Ranking 4 shapes of H₆⁵⁺

Shape I: Sites 1–6 are fixed at (0,1,1), (1,0,1), (1,1,0), (1,1,2), (2,1,1) and (3,2,1), in units of 1.8/√2.
Shape II: Sites 1–6 are fixed at (0,0,1), (0,1,0), (1,1,1), (1,2,0), (2,0,1) and (2,2,1), in units of 1.8/√2.
Shape III: Sites 1–6 are fixed at (0,0,0), (0,0,2), (0,1,1), (1,0,1), (1,1,0) and (1,1,2), in units of 1.8/√2.
Shape IV: Sites 1–6 are fixed at (0,0,1), (0,1,0), (0,1,2), (1,0,0), (1,0,2) and (1,1,3), in units of 1.8/√2.
Each site holds a proton. An electron in ℝ³ has H = −½Δ − Σ Zᵢ/rᵢ in atomic units, Zᵢ being the 6 charges and rᵢ its distances to them. How do I, II, III and IV rank by the ground energy E, and by E + U with the nuclear repulsion U?

Bounds are rounded outwards (lower ones down, upper ones up). Differences and the percentage come from the printed bounds.

First, each one's point group, its repulsion, and the upper bound from an atomic orbital exp(−Zᵢrᵢ) on the best site:
I (Cs): U = 9/1.8 + 2/√6.48 + 2/√9.72 + 1/3.6 + 1/√16.2 is in [6.9534, 6.9535]. Site 5 feels the potential 4/1.8 + 1/2.55 ≈ 2.61, and gives E ≤ −2.93.
II (Cs): U = 8/1.8 + 2/√6.48 + 4/√9.72 + 1/3.6 is in [6.7908, 6.7909]. Site 3 feels the potential 5/1.8 ≈ 2.78, and gives E ≤ −3.06.
III (D₂h): U = 11/1.8 + 2/√6.48 + 2/√9.72 is in [7.5382, 7.5383]. Site 3 is as in II.
IV (Cs): U = 8/1.8 + 2/√6.48 + 3/√9.72 + 2/√16.2 is in [6.6892, 6.6893]. Site 1 feels the potential 4/1.8 + 1/3.12 ≈ 2.54, and gives E ≤ −2.87.

By Lieb's monotonicity theorem, E can't fall if none of the 15 distances shrinks.
E(III) ≤ E(II): sending III's sites 1–6 to II's 1, 4, 2, 3, 5, 6 stretches R₁₂ from 2.55 to 3.12, R₁₅ from 1.8 to 2.55, R₁₆ from 3.12 to 3.6, R₃₅ from 1.8 to 3.12 and R₃₆ from 1.8 to 3.12.
E(III) ≤ E(IV): sending III's sites 1–6 to IV's 2, 3, 1, 5, 4, 6 stretches R₁₄ from 1.8 to 3.12, R₁₆ from 3.12 to 4.02, R₃₆ from 1.8 to 3.12, R₄₅ from 1.8 to 2.55 and R₅₆ from 2.55 to 4.02.

Write E = −k²/2. Relative to −½Δ + k²/2, each k/rᵢ has the eigenvalue 1/n on the nth shell of Sturmians (hydrogen orbitals with exponent k) about its site. Raising these to 1/(N+1) past shell N can only strengthen the attraction, and dropping them only weaken it, so finite matrices enclose E (Birman–Schwinger). The table has these enclosures, and how many of the 6 pairs they order.
N | I | II | III | IV | by E | by E+U | time
2 | [−3.97, −2.28] | [−3.92, −2.15] | [−4.04, −2.44] | [−3.90, −2.11] | 0 | 0 | 0.1 s
4 | [−3.45, −3.21] | [−3.36, −3.16] | [−3.62, −3.50] | [−3.29, −3.04] | 3 | 3 | 0.1 s
6 | [−3.404, −3.363] | [−3.325, −3.294] | [−3.599, −3.575] | [−3.246, −3.206] | 6 | 5 | 0.3 s
8 | [−3.397, −3.382] | [−3.319, −3.304] | [−3.594, −3.582] | [−3.239, −3.223] | 6 | 6 | 1.1 s
10 | [−3.3941, −3.3867] | [−3.3159, −3.3085] | [−3.5918, −3.5860] | [−3.2360, −3.2279] | 6 | 6 | 4.6 s

With the best bounds above, the differences in E are I − III in [0.191, 0.206], II − I in [0.070, 0.086] and IV − II in [0.072, 0.088]. So III < I < II < IV. The widest enclosure is 2.3% of the least difference between III and IV, 0.35. The single orbitals wrongly put II below I. The differences in E + U are II − IV in [0.013, 0.030], I − II in [0.076, 0.092] and III − I in [0.379, 0.393]. So IV < II < I < III.